A one-dimensional cluster ABC with contact forces

The real line holds one particle A of mass 4, one particle B of mass 4 and one particle C of mass 1. H = Σpᵢ²/2mᵢ + Σgᵢⱼδ(xᵢ − xⱼ) over three pairs (ħ = 1), where g(AB) = −2, g(AC) = −2 and g(BC) = 1. Is ABC stable, and where is the bottom E of its spectrum?

Decimal bounds, including those on the margin of stability, are rounded outwards (lower ones down, upper ones up). Percentages come from the printed bounds.

A pair of reduced mass μ has the cusp exp(−κ|x|), with κ = −μg: κ(AB) = 2 × 2 = 4, κ(AC) = 2 × 4/5 = 8/5 and κ(BC) = −1 × 4/5 = −4/5. So AB is bound at −½ × 4 × 2 = −4 and AC is bound at −½ × 8/5 × 2 = −8/5.

Hall–Post: the internal kinetic energy is the sum of the pairs' relative ones with weights (mᵢ + mⱼ)/9, and each weight divides that pair's energy. Dropping the BC repulsion leaves E ≥ −4/(8/9) − (8/5)/(5/9) = −369/50 = −7.3800.

Barta: E is at least the least Hψ/ψ of any positive ψ. The product ψ of the three cusps cancels every δ, and decays in each gap at the rate a = Σκ of the pairs spanning it. With vᵢ = −∂ᵢ ln ψ/mᵢ, the three orderings up to reflection have
ordering | a | v | Hψ/ψ = −Σ½mv² | probability
ABC | 28/5, 4/5 | −7/5, 6/5, 4/5 | −98/25 − 72/25 − 8/25 = −178/25 | 1/3
ACB | 28/5, 16/5 | −7/5, 12/5, 4/5 | −98/25 − 72/25 − 32/25 = −202/25 | 1/12
BAC | 16/5, 4/5 | −4/5, 3/5, 4/5 | −32/25 − 18/25 − 8/25 = −58/25 | 7/12
The least value, in ACB, proves E ≥ −202/25 = −8.0800. The probabilities go as 1/Πa, and averaging gives E ≤ −22/5 = −4.4000.

The v need not be a gradient. Squaring ∂ᵢ + mᵢvᵢ proves E ≥ −max Σ½mv² whenever the separation speeds of two neighbours, before and after their exchange, add up to at least −2g: 4 for AB, 4 for AC and −2 for BC. The optimum rounds to this, with v reversed and negated in mirror images.
ordering | v | Σ½mv²
ABC | −1.15, 0.98, 0.72 | 4.825
ACB | −1, 2.2, 0.46 | 4.8432
BAC | −1.13, 0.74, 1.54 | 4.8348
In BAC, for instance, BA has 1.87 + 2.13 = 4 with ABC and AC has 0.8 + 3.2 = 4 with BCA. Hence E ≥ −4.8432.

For an upper bound, let the rate in a gap depend freely on the two groups that it separates: a = 5.1 for A–BC, 3.8 for B–AC and 1.1 for C–AB.
ordering | probability | v | Σ½mv² | contacts Σga
ABC | 0.3800 | −1.275, 1, 1.1 | 5.856 | −10.2 + 1.1 = −9.1
ACB | 0.1100 | −1.275, 1.3, 0.95 | 5.901 | −10.2 + 3.8 = −6.4
BAC | 0.5100 | −0.95, 0.675, 1.1 | 3.321 | −7.6 − 2.2 = −9.8
The unrounded entries give E ≤ −4.5916, and sums of 3, 8 and 24 such functions give −4.6291, −4.6667 and −4.6747 (0.67 s).

Against E ≤ −4.6747, relative gaps are 58% for Hall–Post, 73% for Barta and 3.4% for the unrounded v, whose bound is −4.8321 (8 ms). Dropping the BC repulsion lowers that to −5.722. Uncertified, the optimum's multipliers (and the trial state) give probability 0.424 (0.481) to BAC, 0.413 (0.403) to ABC and 0.163 (0.116) to ACB, while ⟨δ⟩ is 3.82 (3.89) for AB, 1.31 (1.17) for AC and 0.59 (0.76) for BC.

Thresholds are −4 for C + AB, −8/5 for B + AC and 0 for A + BC. So ABC is stable, by at least 0.6747 and at most 0.8321, against C + AB.